Ground-state bootstrap of a soft mode with two components

On the whole of ℝ², with ħ = 1, H = ½(p_x² + p_y²) + V and
  V = −0.25(x² + y²) − 0.1(x² + y²)² + 0.25(x² + y²)³ − 2(x + y).
Bound the ground energy E₀ on both sides.

Bounds, including derived ones, are rounded outwards (lower ones down, upper ones up). Widths, growth factors and percentages come from the printed numbers, and keep two significant digits.

Expanded, V = 0.25x⁶ + 0.75x⁴y² + 0.75x²y⁴ + 0.25y⁶ − 0.1x⁴ − 0.2x²y² − 0.1y⁴ − 0.25x² − 0.25y² − 2x − 2y. The ground state is invariant under (x, y) → (y, x). The partial derivatives of V are
  V_x = 1.5x⁵ + 3x³y² + 1.5xy⁴ − 0.4x³ − 0.4xy² − 0.5x − 2
  V_y = 1.5x⁴y + 3x²y³ + 1.5y⁵ − 0.4x²y − 0.4y³ − 0.5y − 2
Stationarity, ⟨[H, O]⟩ = 0, gives
  O = xp_x: ⟨p_x²⟩ = 1.5⟨x⁶⟩ + 3⟨x⁴y²⟩ + 1.5⟨x²y⁴⟩ − 0.4⟨x⁴⟩ − 0.4⟨x²y²⟩ − 0.5⟨x²⟩ − 2⟨x⟩
  O = p_x: 1.5⟨x⁵⟩ + 3⟨x³y²⟩ + 1.5⟨xy⁴⟩ − 0.4⟨x³⟩ − 0.4⟨xy²⟩ − 0.5⟨x⟩ − 2 = 0
So E₀ = ⟨ε⟩, with ε = x⁶ + 3x⁴y² + 3x²y⁴ + y⁶ − 0.3x⁴ − 0.6x²y² − 0.3y⁴ − 0.5x² − 0.5y² − 3x − 3y.

Every state has ⟨O†O⟩ ≥ 0, and the ground state also has ⟨O†[H, O]⟩ ≥ 0, as O cannot lower its energy. For O = ∂_x + W, with a polynomial W, these are ⟨P⟩ ≥ 0 and ⟨N⟩ ≥ 0, where
  P = xV_x + W² − W_x, N = ½V_xx − 2WV_x + 0.5|∇W|², and likewise in the other variables.

From below:
  O = ∂_x − 1.2 + 0.88x + 0.03y + 0.24x² + 0.25xy − 0.12y² + 0.45x³ − 0.05x²y + 0.45xy² + 0.12y³: P₁ = 1.7025x⁶ − 0.045x⁵y + 3.4075x⁴y² + 0.063x³y³ + 1.6905x²y⁴ + 0.108xy⁵ + 0.0144y⁶ + 0.216x⁵ + 0.201x⁴y + 0.083x³y² + 0.2946x²y³ − 0.048xy⁴ − 0.0288y⁵ + 0.4496x⁴ + 0.059x³y + 0.3939x²y² + 0.1782xy³ + 0.0216y⁴ − 0.6576x³ + 0.5744x²y − 1.2762xy² − 0.2952y³ − 1.6516x² − 0.4472xy − 0.1611y² − 4.592x − 0.322y + 0.56
  O = ∂_y − 1.2 + 0.03x + 0.88y − 0.12x² + 0.25xy + 0.24y² + 0.12x³ + 0.45x²y − 0.05xy² + 0.45y³: P₂ = 0.0144x⁶ + 0.108x⁵y + 1.6905x⁴y² + 0.063x³y³ + 3.4075x²y⁴ − 0.045xy⁵ + 1.7025y⁶ − 0.0288x⁵ − 0.048x⁴y + 0.2946x³y² + 0.083x²y³ + 0.201xy⁴ + 0.216y⁵ + 0.0216x⁴ + 0.1782x³y + 0.3939x²y² + 0.059xy³ + 0.4496y⁴ − 0.2952x³ − 1.2762x²y + 0.5744xy² − 0.6576y³ − 0.1611x² − 0.4472xy − 1.6516y² − 0.322x − 4.592y + 0.56
  ε − 0.496P₁ − 0.496P₂ − 0.008V_x − 0.008V_y = 0.1484176x⁶ − 0.031248x⁵y + 0.471392x⁴y² − 0.062496x³y³ + 0.471392x²y⁴ − 0.031248xy⁵ + 0.1484176y⁶ − 0.1048512x⁵ − 0.087888x⁴y − 0.2112896x³y² − 0.2112896x²y³ − 0.087888xy⁴ − 0.1048512y⁵ − 0.5337152x⁴ − 0.1176512x³y − 0.9907488x²y² − 0.1176512xy³ − 0.5337152y⁴ + 0.4757888x³ + 0.3512928x²y + 0.3512928xy² + 0.4757888y³ + 0.3990992x² + 0.4436224xy + 0.3990992y² − 0.558656x − 0.558656y − 0.52352
This is −0.74 plus a sum of squares, whose exact Gram matrix has size 10.
Hence E₀ ≥ −0.74.

From above:
  O = ∂_x + 2.9x + 0.4y + 0.2xy − 0.2y²: N₃ = −0.6x⁶y + 0.6x⁵y² − 1.2x⁴y³ + 1.2x³y⁴ − 0.6x²y⁵ + 0.6xy⁶ − 8.7x⁶ − 1.2x⁵y − 17.4x⁴y² − 2.4x³y³ − 8.7x²y⁴ − 1.2xy⁵ + 0.16x⁴y − 0.16x³y² + 0.16x²y³ − 0.16xy⁴ + 6.07x⁴ + 0.32x³y + 6.82x²y² + 0.32xy³ + 0.75y⁴ + 0.2x²y − 0.2xy² + 2.32x² + 1.12xy − 0.9y² + 11.68x + 2.02y + 4.035
  O = ∂_y + 0.4x + 2.9y − 0.2x² + 0.2xy: N₄ = 0.6x⁶y − 0.6x⁵y² + 1.2x⁴y³ − 1.2x³y⁴ + 0.6x²y⁵ − 0.6xy⁶ − 1.2x⁵y − 8.7x⁴y² − 2.4x³y³ − 17.4x²y⁴ − 1.2xy⁵ − 8.7y⁶ − 0.16x⁴y + 0.16x³y² − 0.16x²y³ + 0.16xy⁴ + 0.75x⁴ + 0.32x³y + 6.82x²y² + 0.32xy³ + 6.07y⁴ − 0.2x²y + 0.2xy² − 0.9x² + 1.12xy + 2.32y² + 2.02x + 11.68y + 4.035
  −ε − 0.2N₃ − 0.2N₄ − 0.4V_x − 0.4V_y = 0.74x⁶ + 0.48x⁵y + 2.22x⁴y² + 0.96x³y³ + 2.22x²y⁴ + 0.48xy⁵ + 0.74y⁶ − 0.6x⁵ − 0.6x⁴y − 1.2x³y² − 1.2x²y³ − 0.6xy⁴ − 0.6y⁵ − 1.064x⁴ − 0.128x³y − 2.128x²y² − 0.128xy³ − 1.064y⁴ + 0.16x³ + 0.16x²y + 0.16xy² + 0.16y³ + 0.216x² − 0.448xy + 0.216y² + 0.46x + 0.46y − 0.014
This is −0.63 plus a sum of squares, whose exact Gram matrix has size 9.
Hence E₀ ≤ 0.63.

Give weight 1 to x and y and weight 3 to each momentum. Both conditions, for all O up to a total weight, and stationarity, for products of two such O, form a semidefinite program in the moments. Its least and greatest ⟨H⟩ bound E₀, and its duals are checked exactly. The width between the bounds is relative to the zero-point energy, E₀ − min V ≈ 2.55.

constraints | free moments | lower | upper | width | seconds
⟨V⟩ with position moments only | 15 | −3.2205 | none | — | 0.01
weight 3, without ⟨O†[H, O]⟩ ≥ 0 | 14 | −0.731 | none | — | 0.02
weight 3 (12 operators) | 19 | −0.731 | −0.10 | 0.25 | 0.04
weight 4 (21 operators) | 34 | −0.6730 | −0.6631 | 0.0039 | 0.09
weight 5 (33 operators) | 52 | −0.668313 | −0.66797 | 1.3×10⁻⁴ | 0.3
weight 6 (51 operators) | 70 | −0.6682650 | −0.6682613 | 1.5×10⁻⁶ | 1
weight 7 (75 operators) | 97 | −0.66826377 | −0.66826376 | 3.9×10⁻⁹ | 3

Trial states give E₀ ≤ −0.574 (Hartree product) and E₀ ≤ −0.66826376 (44 oscillator states a variable). The bootstrap's upper bound passes the first at weight 4.

With constraints left out at weight 4, each bound's distance from the opposite end of the best interval, [−0.66826377, −0.66826376], grows by the factor in brackets:

restriction | lower | upper
momenta appear in no product | −0.688 (×4.2) | −0.16 (×98)
no O above weight 3 mixes variables | −0.694 (×5.4) | −0.48 (×36)
⟨O†O⟩ only without momenta | −1.60 (×200) | −0.56 (×21)
⟨O†[H, O]⟩ ≥ 0 only to weight 3, stationarity kept | −0.6736 (×1.1) | −0.656 (×2.4)
⟨O†O⟩ only to weight 3 | −0.727 (×12) | −0.464 (×40)

The same constraints bound other means. The further columns are uncertified.

mean of | certified at weight 4 | a loose optimum at weight 3, without ⟨O†[H, O]⟩ ≥ 0 | Hartree product state
x | [0.6114, 0.6155] | 0.61 | 0.59
x² | [0.6035, 0.6075] | 0.60 | 0.57
xy | [0.3296, 0.3334] | 0.33 | 0.35
x⁴ | [0.7326, 0.7410] | 0.78 | 0.64
p_x² | [1.228, 1.242] | 1.18 | 1.24

O = x − y − 0.2x² + 0.2y² + 0.06x²y − 0.06xy² has zero mean, ⟨O[H, O]⟩ ≤ 0.602 and ⟨O²⟩ ≥ 0.3339, so E₁ − E₀ ≤ 1.803 (diagonalization gives 1.772). A Gaussian with variances 0.19 and 0.19, centred at (0.59, 0.59), gives E₀ ≤ −0.462, above the best upper bound by 8.1% of the zero-point energy. The harmonic approximation min V + ½Σω, with min V ≈ −3.220 and ω ≈ 1.52, 3.84, gives −0.54, which is provably too high.